The 3dπ level of BeLi⁶⁺ at R = 1.5 bohr

An electron in ℝ³ has H = −½Δ − 4/r_A − 3/r_B in atomic units, with A and B fixed 1.5 apart. In ξ = (r_A+r_B)/1.5 and η = (r_B−r_A)/1.5, 3dπ has axial angular momentum m = 1, no node in ξ and one node in η. We enclose the 3dπ eigenvalue E.

Bounds are rounded outwards (lower ones down, upper ones up). Gaps and percentages come from the printed numbers, unless stated otherwise.

At R = 0 the level is the 3d state of charge 7, at −49/18. 2pπ and 3dπ never cross, so at large R they end at −2 (n = 2 on A) and −9/8 (n = 2 on B), 3dπ with parabolic numbers n₁ = 0, n₂ = 0.

With E = −(8/9)p², 2r_Ar_B(H−E) splits into
X = −∂(ξ²−1)∂ + 1/(ξ²−1) + p²(ξ²−1) − 10.5ξ on ξ > 1 and Y = −∂(1−η²)∂ + 1/(1−η²) + p²(1−η²) − 1.5η on |η| < 1.
Let α be X's lowest eigenvalue, and β Y's second. Both grow with p, and they cancel at the p of 3dπ. So any p and λ with α ≥ λ ≥ −β prove E ≥ −(8/9)p², and the reverse inequalities prove the reverse.

For a lower bound take p = 1.78 and λ = −7.8, and put ν = 10.5/2p = 525/178 and x = 3.56(ξ−1). Expand in Laguerre functions, f = √x e^(−x/2) Σ cₖLₖ⁽¹⁾(x), whose squared norms go as the binomials C(k+1,1). X is the diagonal 7.12(k+1) − ν(ν−1) − 10.5, plus D†D with D = x d/dx + x/2 − 347/178, minus 1.78/(x+7.12). D†D is a sum of squares that link neighbouring k. The last term is −1/4 plus more squares, since f²x/(x+7.12) is the minimum of (f−d)² + xd²/7.12 over a second series d with coefficients dₖ. Dropping the squares that reach k ≥ 2 can only lower X + 7.8. It leaves a diagonal tail ≥ 12.6 and this form, exact in the proof and rounded here:
−1.580c₀² + 11.08c₁² + (1.449c₀ + 2c₁)² + 0.25(c₀ − d₀)² + 0.5(c₁ − d₁)² + 0.07022(d₀ − d₁)².
Gaussian elimination, here and below on the exact form, gives the pivots 0.320 (d₀), 0.576 (c₀), 0.550 (d₁), 0.898 (c₁). Each negative one counts an eigenvalue under λ, and with no negative pivot, α ≥ −7.8.

On series Σ (2l+1)uₗPₗ⁽¹⁾(η) of associated Legendre functions, Y − 7.8 has the form Σ C(l+1,2)[(2l+1)(l²+l−9.3)uₗ² + 1.5(l+2)(uₗ−uₗ₊₁)² + 3.1684(l+2)(l+3)(uₗ−uₗ₊₂)²/(2l+3)]. Dropping the squares that reach l ≥ 6 leaves a tail ≥ 32.7 and this symmetric 5×5 band matrix:
l | diagonal | to l+1 | to l+2 | pivot
1 | −9.796 | −4.5 | −7.604 | −9.80
2 | 0.1577 | −18 | −27.16 | 2.22
3 | 247.4 | −45 | −63.37 | 159
4 | 1125 | −90 | – | 483
5 | 3569 | – | – | 3477
With one negative pivot, β ≥ 7.8 and E ≥ −(8/9)(1.78)² ≥ −2.817.

For an upper bound keep every square, but set the coefficients with k ≥ 2 or l ≥ 6 to zero, which can only raise α and β. At p = 1.77, λ = −7.83 and ν = 175/59, X + 7.83 gives
−1.672c₀² + 10.82c₁² + (1.466c₀ + 2c₁)² + 2(0.4661c₁)² + 0.25(c₀ − d₀)² + 0.5(c₁ − d₁)² + 0.07062(d₀ − d₁)² + 0.2119d₁²,
which is about −0.26 at (d₀, c₀, d₁, c₁) = (4, 5, 0, −1), so α < −7.83. Y − 7.83 gives Σ C(l+1,2)[(2l+1)(l²+l−9.33)uₗ² + 1.5(l+2)(uₗ−uₗ₊₁)² + 3.1329(l+2)(l+3)(uₗ−uₗ₊₂)²/(2l+3)]:
l | diagonal | to l+1 | to l+2 | pivot
1 | −9.971 | −4.5 | −7.519 | −9.97
2 | −0.5966 | −18 | −26.85 | 1.43
3 | 245.3 | −45 | −62.66 | 102
4 | 1242 | −90 | – | −253
5 | 3923 | – | – | 4206
With 2 negative pivots, β < 7.83 and E < −2.784.

Keeping N Laguerre and L Legendre terms, and tuning p, gives these bounds on E. The spreads are the distances between the two bounds on α, and on β, at the true p.
N | L | α spread | β spread | lower | upper | gap/(−E) | time
0 | 0 | – | – | −4.70 | none | – | 6 ms
2 | 3 | 0.02 | 2 | −3.39 | −2.77 | 22% | 7 ms
2 | 5 | 0.02 | 0.005 | −2.7968 | −2.7911 | 0.20% | 6 ms
3 | 7 | 7×10⁻⁵ | 2×10⁻⁶ | −2.792428 | −2.792406 | 0.00079% | 9 ms
4 | 7 | 2×10⁻⁶ | 2×10⁻⁶ | −2.7924144 | −2.7924131 | 4.7×10⁻⁵% | 9 ms
5 | 9 | 1×10⁻⁷ | 3×10⁻¹⁰ | −2.792413393 | −2.792413365 | 1.0×10⁻⁶% | 8 ms
The first row, with no squares, solves 4p + 5.25/p − 27.5625/p² = 6.25. With long cuts but one whole group of squares omitted, the bound is −3.54 without p²(1−η²) (27% too low), −3.29 without 1.5(1−η) (18% too low), −3.18 without D†D (14% too low) and −2.812 without the differences of the dₖ (0.70% too low).

Uncertified, the eigenfunctions of X and Y for 3dπ have ⟨ξ⟩ = 1.805, ⟨ξ²⟩ = 3.542, ⟨η⟩ = −0.088 and ⟨η²⟩ = 0.435. So ⟨1/r_A⟩ = (4/3)(1.805 − 0.088)/(3.542 − 0.435) = 0.737, ⟨1/r_B⟩ = (4/3)(1.805 + 0.088)/(3.542 − 0.435) = 0.812. Their unrounded values give ⟨−½Δ⟩ = 2.59 and, by the virial theorem, dE/dR = 0.13.

Going through the components of 3d, cuts that reach a gap of 0.01% before rounding give:
level | ξ, η nodes | p | N | L | E
3dσ | 0, 2 | 2.1 | 3 | 7 | [−3.7851, −3.7850]
3dπ | 0, 1 | 1.8 | 3 | 6 | [−2.7925, −2.7924]
3dδ | 0, 0 | 1.6 | 3 | 5 | [−2.2511, −2.2510]
This proves 3dσ < 3dπ < 3dδ.